An angle-dependent inverse-square term in two dimensions

(a) In polar coordinates in two dimensions, let K = −∇² + r² + V(θ)/r² with V = −(1/2) cos θ − (1/20) cos 2θ + (1/20) cos 3θ (ħ²/2m = 1). Decide whether K is bounded below among states odd in θ, and if so enclose its lowest energy E₀ there.
(b) As in (a), with V = −(1/2) cos θ − (1/10) cos 2θ + (1/20) cos 3θ.
(c) As in (a), with V = −(1/2) cos θ − (1/2) cos 2θ + (1/20) cos 3θ.

Bounds are rounded outwards (lower ones down, upper ones up). Gaps and percentages come from the rounded numbers as printed.

(a) Let Λ be the lowest level among states odd in θ of the angular operator H = −d²/dθ² + V. The radial problem has Λ/r², so by Hardy's inequality K is bounded below in this sector if Λ > 0, and not if Λ < 0. Writing ψ = f(θ) sin θ turns H into −Δ + V on f, where Δf = f″ + 2f′ cot θ, with weight sin²θ, and V gains the constant 1. With c = cos θ ∈ [−1, 1] and the constant 1 included, V = c³/5 − c²/10 − 13c/20 + 21/20.

For real W(θ), integrating ‖f′ + Wf‖² by parts gives H = A†A + U, with A = d/dθ + W and U = V + div W − W², where div W = W′ + 2W cot θ. As A†A ≥ 0, Λ ≥ inf U, and a number lies under U if the difference can be written with no negative term. With W = (bc + a) sin θ, U = b²c⁴ + (2ab + 1/5)c³ + (a² − b² + 4b − 1/10)c² + (−2ab + 3a − 13/20)c − a² − b + 21/20, and inf U is largest near a = 0.181 and b = 0.0343. For W = (9c/250 + 9/50) sin θ,
  div W = 18c²/125 + 27c/50 − 9/250 and W² = −81c⁴/62500 − 81c³/6250 − 486c²/15625 + 81c/6250 + 81/2500
  U = 81c⁴/62500 + 1331c³/6250 + 2347c²/31250 − 1537c/12500 + 1227/1250
  U − 19/20 = (c − 1/3)²[(c + 1)(81c/62500 + 13283/62500) + 467/93750] + (6271/843750 − 107c/62500) ≥ 0
so Λ ≥ 19/20 = 0.95.

Take f = 1 + c/6, so that f′ = −(1/6) sin θ. Averaging over the normalized measure, ⟨cⁿ⁺²⟩/⟨cⁿ⟩ = (n + 1)/(n + 4) and odd moments vanish, so ⟨c²⟩ = 1/4 and ⟨c⁴⟩ = 1/8. Then
  norm = ⟨c²/36 + c/3 + 1⟩ = 1/144 + 1 = 145/144
  kinetic = ⟨−c²/36 + 1/36⟩ = −1/144 + 1/36 = 1/48
  potential = ⟨c⁵/180 + 23c⁴/360 + 107c³/720 − 23c²/80 − 3c/10 + 21/20⟩ = 23/2880 − 23/320 + 21/20 = 71/72
and Λ ≤ (1/48 + 71/72)/(145/144) = 1.

So K is bounded below in this sector. Its Friedrichs extension has E₀ = 2(1 + √Λ), which increases with Λ: E₀ ≥ 2(1 + √(19/20)) = 2 + √95/5 > 3.949 and E₀ ≤ 2(1 + √1) = 4.

So 3.949 ≤ E₀ ≤ 4.000, a gap of 1.3% of E₀ itself. Numerically (uncertified) E₀ ≈ 3.9995. On the same scale the lower bound misses it by 1.3%, and the upper by 0.013%.

(b) With c = cos θ ∈ [−1, 1] and the constant 1 included, V = c³/5 − c²/5 − 13c/20 + 11/10.

With W = (bc + a) sin θ, U = b²c⁴ + (2ab + 1/5)c³ + (a² − b² + 4b − 1/5)c² + (−2ab + 3a − 13/20)c − a² − b + 11/10, and inf U is largest near a = 0.183 and b = 0.0597. For W = (c/16 + 3/16) sin θ,
  div W = c²/4 + 9c/16 − 1/16 and W² = −c⁴/256 − 3c³/128 − c²/32 + 3c/128 + 9/256
  U = c⁴/256 + 143c³/640 + 13c²/160 − 71c/640 + 1283/1280
  U − 39/40 = (c + 1)[(31329/179200)(c − 70/177)² + c²(c/256 + 8011/179200)] ≥ 0
so Λ ≥ 39/40 = 0.975.

Take f = 1 + c/6, so that f′ = −(1/6) sin θ. Averaging over the normalized measure, ⟨cⁿ⁺²⟩/⟨cⁿ⟩ = (n + 1)/(n + 4) and odd moments vanish, so ⟨c²⟩ = 1/4 and ⟨c⁴⟩ = 1/8. Then
  norm = ⟨c²/36 + c/3 + 1⟩ = 1/144 + 1 = 145/144
  kinetic = ⟨−c²/36 + 1/36⟩ = −1/144 + 1/36 = 1/48
  potential = ⟨c⁵/180 + 11c⁴/180 + 83c³/720 − 139c²/360 − 17c/60 + 11/10⟩ = 11/1440 − 139/1440 + 11/10 = 91/90
and Λ ≤ (1/48 + 91/90)/(145/144) = 743/725 < 1.0249.

So K is bounded below in this sector. Its Friedrichs extension has E₀ = 2(1 + √Λ), which increases with Λ: E₀ ≥ 2(1 + √(39/40)) = 2 + √390/10 > 3.9748 and E₀ ≤ 2(1 + √(743/725)) = 2 + 2√21547/145 < 4.0247.

So 3.9748 ≤ E₀ ≤ 4.0247, a gap of 1.2% of E₀ itself. Numerically (uncertified) E₀ ≈ 4.02375. On the same scale the lower bound misses it by 1.2%, and the upper by 0.024%.

(c) With c = cos θ ∈ [−1, 1] and the constant 1 included, V = c³/5 − c² − 13c/20 + 3/2.

With W = (bc + a) sin θ, U = b²c⁴ + (2ab + 1/5)c³ + (a² − b² + 4b − 1)c² + (−2ab + 3a − 13/20)c − a² − b + 3/2, and inf U is largest near a = 0.196 and b = 0.265. For W = (c/4 + 7/40) sin θ,
  div W = c² + 21c/40 − 1/4 and W² = −c⁴/16 − 7c³/80 + 51c²/1600 + 7c/80 + 49/1600
  U = c⁴/16 + 23c³/80 − 51c²/1600 − 17c/80 + 1951/1600
  U − 57/50 = (c − 1/2)²[(c + 1)(c/16 + 23/80) + 3/200] + (c/400 + 3/800) ≥ 0
so Λ ≥ 57/50 = 1.14.

Take f = 1 + c/6 + c²/6, so that f′ = (−c/3 − 1/6) sin θ. Averaging over the normalized measure, ⟨cⁿ⁺²⟩/⟨cⁿ⟩ = (n + 1)/(n + 4) and odd moments vanish, so ⟨c²⟩ = 1/4, ⟨c⁴⟩ = 1/8 and ⟨c⁶⟩ = 5/64. Then
  norm = ⟨c⁴/36 + c³/18 + 13c²/36 + c/3 + 1⟩ = 1/288 + 13/144 + 1 = 35/32
  kinetic = ⟨−c⁴/9 − c³/9 + c²/12 + c/9 + 1/36⟩ = −1/72 + 1/48 + 1/36 = 5/144
  potential = ⟨c⁷/180 − c⁶/60 − c⁵/720 − 13c⁴/45 − 41c³/144 − 27c²/40 − 3c/20 + 3/2⟩ = −1/768 − 13/360 − 27/160 + 3/2 = 2981/2304
and Λ ≤ (5/144 + 2981/2304)/(35/32) = 3061/2520 < 1.2147.

So K is bounded below in this sector. Its Friedrichs extension has E₀ = 2(1 + √Λ), which increases with Λ: E₀ ≥ 2(1 + √(57/50)) = 2 + √114/5 > 4.1354 and E₀ ≤ 2(1 + √(3061/2520)) = 2 + √214270/210 < 4.2043.

So 4.1354 ≤ E₀ ≤ 4.2043, a gap of 1.6% of E₀ itself. Numerically (uncertified) E₀ ≈ 4.20285. On the same scale the lower bound misses it by 1.6%, and the upper by 0.035%.